Zero-point isotope shift between ⁴⁰Ca¹⁴N and ⁴⁰Ca¹⁵N

The ²Π state of ⁴⁰Ca¹⁴N, not rotating and with electron spin ignored, is modelled in cm⁻¹ on the whole line by

H = −2.74742 d²/dx² + V, V = 26350y² + 1100y³ − 1000y⁴ − 1300y⁵, y = 1 − e⁻ˣ < 1.

Here x = 1.3(r − 2.085) for a bond length r in Å, and the reduced mass 10.3695 u gives the kinetic coefficient K = 2.74742. V was fitted to B3LYP/def2-TZVPP energies from 1.81 to 2.52 Å (rms error 3 cm⁻¹ about its unrounded minimum) and made to keep a single well outside that range; the rounded numbers define H.

For ⁴⁰Ca¹⁵N (reduced mass 10.9064 u) V is the same and K = 2.61217. With E(K) the lowest eigenvalue, bound Δ = E(2.74742) − E(2.61217), and the rms spread of r in ⁴⁰Ca¹⁴N. All claims are about this model, not about experiment.

Bounds, including derived ones and any figure marked "at least", are rounded outwards (lower ones down, upper ones up). Percentages of Δ come from the printed bounds, and ⟨V⟩ is the printed upper bound less the kinetic energy.

Sturm's theorem gives V ≥ 25150y², a Morse curve, so at each K used below

E(K) ≥ √(25150K) − K/4.

This is 262.17 for ⁴⁰Ca¹⁴N and 255.65 for ⁴⁰Ca¹⁵N. The state exp(−px − be⁻ˣ) has kinetic energy Kp/2. For ⁴⁰Ca¹⁴N, p = 97.43 and b = 97.9 give 133.84057 and ⟨V⟩ ≈ 134.48388, so E ≤ 268.32445, with energy variance 0.9821. For ⁴⁰Ca¹⁵N, p = 99.93 and b = 100.4 give 130.51707 and ⟨V⟩ ≈ 131.13740, so E ≤ 261.65447, with energy variance 0.9057. From V ≥ 25000y², the next levels are at least 780 and 760.7. Temple's inequality subtracts 0.9821/511.68 and 0.9057/499.05, leaving the lower bounds 268.32252 and 261.65264.

Subtracting gives 0 ≤ Δ ≤ 13 with the Morse bound. But H is linear in K, so E(K) is concave, and the slope Δ/0.13525 lies between those of chords reaching a distance h further out on either side, to fictitious masses. Errors in E are then multiplied by 0.13525/h, while curvature costs more as h grows. With h = 1, the Morse formula gives E(3.74742) ≥ 306.06 and E(1.61217) ≥ 200.95, so

(306.06 − 268.32445)/1 ≤ Δ/0.13525 ≤ (261.65447 − 200.95)/1, or 5.1 ≤ Δ ≤ 8.3.

The table repeats this with three grades of bound on E, each also calculated at the fictitious masses. The last multiplies the trial state by a sextic in y (6 ms per mass), which gives [268.3238676, 268.3238677] and [261.6539139, 261.6539140] for the two real ones.

Δ from | Morse | Temple | Temple, 7 functions
subtraction | [0, 13] | [6.6680, 6.6719] | [6.6699536, 6.6699538]
h = 1 | [5.1, 8.3] | [6.0, 7.6] | [6.0, 7.6]
h = 0.4 | [4.1, 9.0] | [6.36, 7.04] | [6.36, 7.04]
h = 0.1 | [−2, 15] | [6.52, 6.83] | [6.52, 6.83]
h = 0.03 | [−22, 34] | [6.56, 6.79] | [6.56, 6.78]
h = 0.005 | [−160, 169] | [6.53, 6.81] | [6.58, 6.76]

With the Morse bound, chords at h = 1 narrow the width from 195% of Δ to 48%. With Temple's, subtraction (0.058% of Δ) beats the best chords (3.4%, at h = 0.03). With 7 functions, subtraction (3.0×10⁻⁶% of Δ) beats the best chords (2.7%, at h = 0.005). The table's best ends give 6.6699536 ≤ Δ ≤ 6.6699538 cm⁻¹. The harmonic rule √26350·(√2.74742 − √2.61217) = 6.70628 is too high by at least 0.036; less the Morse term 0.13525/4 it is 6.67247, too high by at least 0.0025.

The slope dE/dK is ⟨−d²/dx²⟩. Chords to K = 2.74742 ± 0.003, with 11 functions, put it between 48.6844 and 48.7112, so Heisenberg's inequality gives Var x ≥ 1/(4·48.7112). In the other direction, the sum rule Σₙ(Eₙ − E₀)|x₀ₙ|² = 2.74742 gives Var x ≤ 2.74742/(E₁ − E₀). From V ≥ 25100y², E₂ ≥ 1295, and Lehmann's method with 10 functions proves E₁ − E₀ ≥ 532.636. Dividing by the scale 1.3 Å⁻¹, the rms spread of r in ⁴⁰Ca¹⁴N lies in [5.510, 5.525] pm. A grid solution has 5.518 pm, with 0.48% of the sum rule beyond n = 1 (both uncertified). The harmonic value 5.4964 pm is too low by at least 0.013 pm.

Gaps and ratios use the printed bounds unless stated. Intermediate decimals and uncertified values are each rounded from full precision, but the Morse term is subtracted from the harmonic rule as printed.